Saturation field of competing exchange on the maple-leaf lattice, J = (1, 1, −1)

Spins 1/2 sit on the infinite maple-leaf lattice (3⁴.6). Its 2D cell has six sites (A1 to A6), and A4(0,−1) is A4 shifted by (0,−1) cells. Each cell's 15 bonds form three symmetry classes:
class 1, J₁ = 1: A1–A2, A1–A5, A2–A5, A3–A4, A3–A6, A4–A6 (making triangles)
class 2, J₂ = 1: A1–A4(0,−1), A2–A6, A3–A5(−1,0) (making dimers)
class 3, J₃ = −1: A1–A3(1,0), A1–A6(0,−1), A2–A3, A2–A4(0,−1), A4–A5(−1,0), A5–A6 (making hexagons)
H = Σ J Sᵢ·Sⱼ − h Σ Sᶻᵢ counts each bond once, with ħ = 1. Bound h*, the least h at which the fully polarized state is a ground state.

Bounds are rounded outwards (lower ones down, upper ones up). Gaps come from the printed bounds.

Let p₁, p₂, p₃ average the singlet projector Π = 1/4 − S·S by class, and n average ν = 1/2 − Sᶻ. A cell's energy exceeds the polarized state's by −6p₁ − 3p₂ + 6p₃ + 6hn. Since 0 ≤ Πᵢⱼ ≤ νᵢ + νⱼ, and the antiferromagnetic couplings sum to 3 at A1, h* ≤ 3.

Give a magnon, or one flipped spin, the amplitudes u = −2, −4, −5, 2, 5, 4 on A1, A2, A3, A4, A5, A6, changing sign with each step along the second axis. A bond's Π is then (Δu)²/2, and by class Σ(Δu)² is 2 × 2² + 2 × 7² + 2 × 9² = 268, 8² + 10² = 164 and 2 × 1² + 2 × 2² + 2 × 3² = 28. So h* ≥ (268 + 164 − 28)/(2 × 90) = 101/45 > 2.244.

This optimized state lies below the polarized one for h under its entry, by interval arithmetic.
state | h* ≥
one magnon, with Bloch phases (120°, 120°) per cell | 2.322
A search for compact bound states of two, three or four magnons found none that beats one magnon.

Spread the coefficients of −6p₁ − 3p₂ + 6p₃ + 6hn over a cluster to make an operator W, perhaps with added terms whose weights cancel over equivalent places. If W ≥ 0, then summing its symmetry copies shows that no state lies below the polarized one, so h* ≤ h. Here is one of 12 clusters tried with tuned weights, the best trade-off of bound and simplicity in its size range:
I, A1 with three of its five neighbours: A1, A3(1,0), A5, A2
The table has the best h at which a search by Newton's method certified each, to 0.001, with the number of free weights in brackets.
cluster | sites | equal weights | tuned weights | added pair terms | added three-site terms | gap relative to 2.322 | seconds
I | 4 | 3.137 | 2.323 (5) | 2.323 (9) | 2.323 (11) | 0.043% | 0.2

At h = 2.33, number the sites of I from 1 to 4 and share out these weights evenly:
Π, class 1, total −6: −0.49 over 1–3; −2.75 over 1–4; −2.76 over 3–4
Π, class 2, total −3: −3 over 2–3
Π, class 3, total 6: 6 over 1–2
ν, total 13.98: 2.28 over 1; 2.48 over 2; 5.08 over 3; 4.14 over 4
With 1 to 4 flipped spins, W's lowest levels are 0.0068, 0.57, 4.7, 14. Interval Cholesky factorization proves W ≥ 0.0068 outside the polarized state, where it vanishes, so h* ≤ 2.33. The table's 2.323 comes from a separate certificate at that h, with the weights tuned to seven decimals.

The best upper bound is the table's entry for I with tuned weights, whose certificate isn't printed. So 2.322 ≤ h* ≤ 2.323. The two sides are only 0.001 apart.